Band minimum with anisotropic spin–orbit coupling, in a square lattice with plane group p4

A spin-½ particle in the infinite plane has H = p² + 0.6 p₁σy − 0.3 p₂σx + V, where p₁ and p₂ are the components of −i∇ along ∇x and across it (on the side of ∇y), and

V = 0.8 C₁ + 0.5 C₂
C₁ = cos 2x + cos 2y
C₂ = cos(2x + y) + cos(x − 2y)

Lengths are in units of a/2π and energies of (2πħ/a)²/2m, for a square of side a. Reciprocal vectors G = (h, j) have integer entries, and |G|² = h² + j². Bound its least energy E₁ over all Bloch vectors. Γ is the point k = 0.

Bounds are rounded outwards (lower ones down, upper ones up), and squared distances are rounded up. Percentages come from the printed numbers.

Term by term V ≥ −(0.8×2 + 0.5×2) = −2.6, and subdividing the cell proves V ≥ v = −1.95. First bound E₀, the least energy of p² + V, whose eigenfunction is positive and so fully symmetric.

function | t = p² | mean square
f₁ = 1 | 0 | 1
f₂ = cos x + cos y | 1 | 1
f₃ = cos 2x + cos 2y | 4 | 1
f₄ = cos(2x + y) + cos(x − 2y) | 5 | 1
f₅ = cos(2x − y) + cos(x + 2y) | 5 | 1
f₆ = cos 2x cos 2y | 8 | 1/4
f₇ = cos(3x − 2y) + cos(2x + 3y) | 13 | 1
f₈ = cos 4x + cos 4y | 16 | 1
f₉ = cos(4x + y) + cos(x − 4y) | 17 | 1

C₁f₁ = f₃
C₂f₁ = f₄
Vf₁ = 0.8 f₃ + 0.5 f₄
C₁f₃ = f₁ + 2 f₆ + (1/2) f₈
C₂f₃ = (1/2) f₂ + (1/2) f₅ + (1/2) f₇ + (1/2) f₉
Vf₃ = 0.8 f₁ + 0.25 f₂ + 0.25 f₅ + 1.6 f₆ + 0.25 f₇ + 0.4 f₈ + 0.25 f₉

Orthogonal to f₁ and f₃, p² + V ≥ t + v ≥ 1 − 1.95 = −0.95. So E = −0.966 is a lower bound if the Schur complement of p² + V − E on f₁ and f₃ is nonnegative. Each other function lowers that by at most the product of its couplings over t + v − E, which leaves [[a, b], [b, c]], with
a = 0.966 − 0.25/4.016 ≥ 0.9037
c = 4.966 − 0.0625/0.016 − 0.0625/4.016 − 0.64/7.016 − 0.0625/12.016 − 0.16/15.016 − 0.0625/16.016 ≥ 0.9332
b = 0.8
As a > 0 and ac ≥ b², E₀ ≥ −0.966. From above, f₁ + u f₃ has energy (1.6 u + 4 u²)/(1 + u²), and u = −0.19 gives E₀ ≤ −0.154. More functions give −0.21004 ≤ E₀ ≤ −0.21003.

Without V the least energy is min [p² − 0.6 |p|] = −0.09, so E₁ ≥ −2.0400. Multiplying the minimizing spinor plane wave by that eigenfunction gives E₁ ≤ E₀ − 0.09 ≤ −0.3000. Completing squares, H = (p₁ + 0.3σy)² + (p₂ − 0.15σx)² − 0.1125 + V. A gauge field, even a matrix one, can't bring the kinetic energy below that of the spinor's modulus, so this diamagnetic inequality gives E₁ ≥ E₀ − 0.1125 ≥ −0.3226. Or give a share s of p² to the spin terms and the rest to V, and add the two parts' least energies. These rows include the best of s = 0.1, 0.2, …, 0.9:

s | spin part ≥ | lattice part ≥ | E₁ ≥
0.2 | −0.4500 | −0.2613 | −0.7113
0.4 | −0.2250 | −0.3434 | −0.5684
0.6 | −0.1500 | −0.4907 | −0.6407

V's symmetries that keep the two axes, with the spin turned to match, and time reversal leave 1/2 of the zone, a quadrilateral with corners X = (0, 1/2), X′ = (0, −1/2), M = (1/2, 1/2) and M′ = (1/2, −1/2). Keep 218 spinor waves, and use H ≥ p² − 0.6 |p| − 1.95 on the rest, with |p| ≥ |G| − max |k|, in a Schur complement at energy 0.5, to get a lower matrix. Cut the domain into cells, and let μ be the lower matrix's least eigenvalue at k, which is at most the lowest band there. For any point c, μ − |k − c|² is concave in k, so its least value at the corners bounds the whole cell. With rounded entries, eight triangles give E₁ ≥ −0.3181:

corners | μ there | c | squared distance to c | least difference
(0, 0), X′, (1/4, 0) | −0.2230, −0.1356, −0.3001 | (0.19, −0.12) | 0.0505, 0.1805, 0.0180 | −0.3181
X, (0, 0), (1/4, 0) | −0.1356, −0.2230, −0.3001 | (0.19, 0.12) | 0.1805, 0.0505, 0.0180 | −0.3181
X, M, (1/8, 1/4) | −0.1356, −0.1060, −0.2476 | (0.18, 0.29) | 0.0765, 0.1465, 0.0047 | −0.2525
(1/8, −1/4), X′, M′ | −0.2475, −0.1356, −0.1060 | (0.18, −0.29) | 0.0047, 0.0765, 0.1465 | −0.2525
(1/8, 1/4), M, (1/4, 0) | −0.2476, −0.1060, −0.3001 | (0.3, 0.09) | 0.0563, 0.2081, 0.0106 | −0.3141
(1/4, 0), (1/8, −1/4), M′ | −0.3001, −0.2475, −0.1060 | (0.3, −0.09) | 0.0106, 0.0563, 0.2081 | −0.3141
(1/4, 0), (1/2, 0), M′ | −0.3001, −0.2666, −0.1060 | (0.31, −0.09) | 0.0117, 0.0442, 0.2042 | −0.3118
(1/4, 0), M, (1/2, 0) | −0.3001, −0.1060, −0.2666 | (0.31, 0.09) | 0.0117, 0.2042, 0.0442 | −0.3118

Ritz's value at about (0.300, 0), found by the bisection below, gives E₁ ≤ −0.302230. The slack is the distance to the best upper bound, as a share of E₀ − E₁ ≈ 0.0922. Now bisect the worst cell repeatedly, each half keeping its parent's bound if that is better. Here the corner values and distances aren't rounded.

method | E₁ ≥ | slack | time
diamagnetic | −0.3226 | 22% | –
sharing, s = 0.4 | −0.5684 | 289% | –
two triangles | −0.4342 | 143% | 91 ms
eight triangles | −0.3176 | 17% | 0.5 s
30 triangles | −0.30235 | 0.13% | 2.1 s
120 triangles | −0.302232 | 0.0022% | 8.5 s

So −0.302232 ≤ E₁ ≤ −0.302230. At Γ the band is at least −0.2230, so the minimum isn't there. The spin terms gain between 1.02 and 1.03 times what they do without V. At other couplings:

spin–orbit terms times | E₀ − E₁ | without V | a near-best k
0.5 | [0.0230, 0.0231] | 0.0225 | (0.15, 0)
1 | [0.0921, 0.0923] | 0.0900 | (0.30, 0)
1.5 | [0.2071, 0.2072] | 0.2025 | (0.45, 0)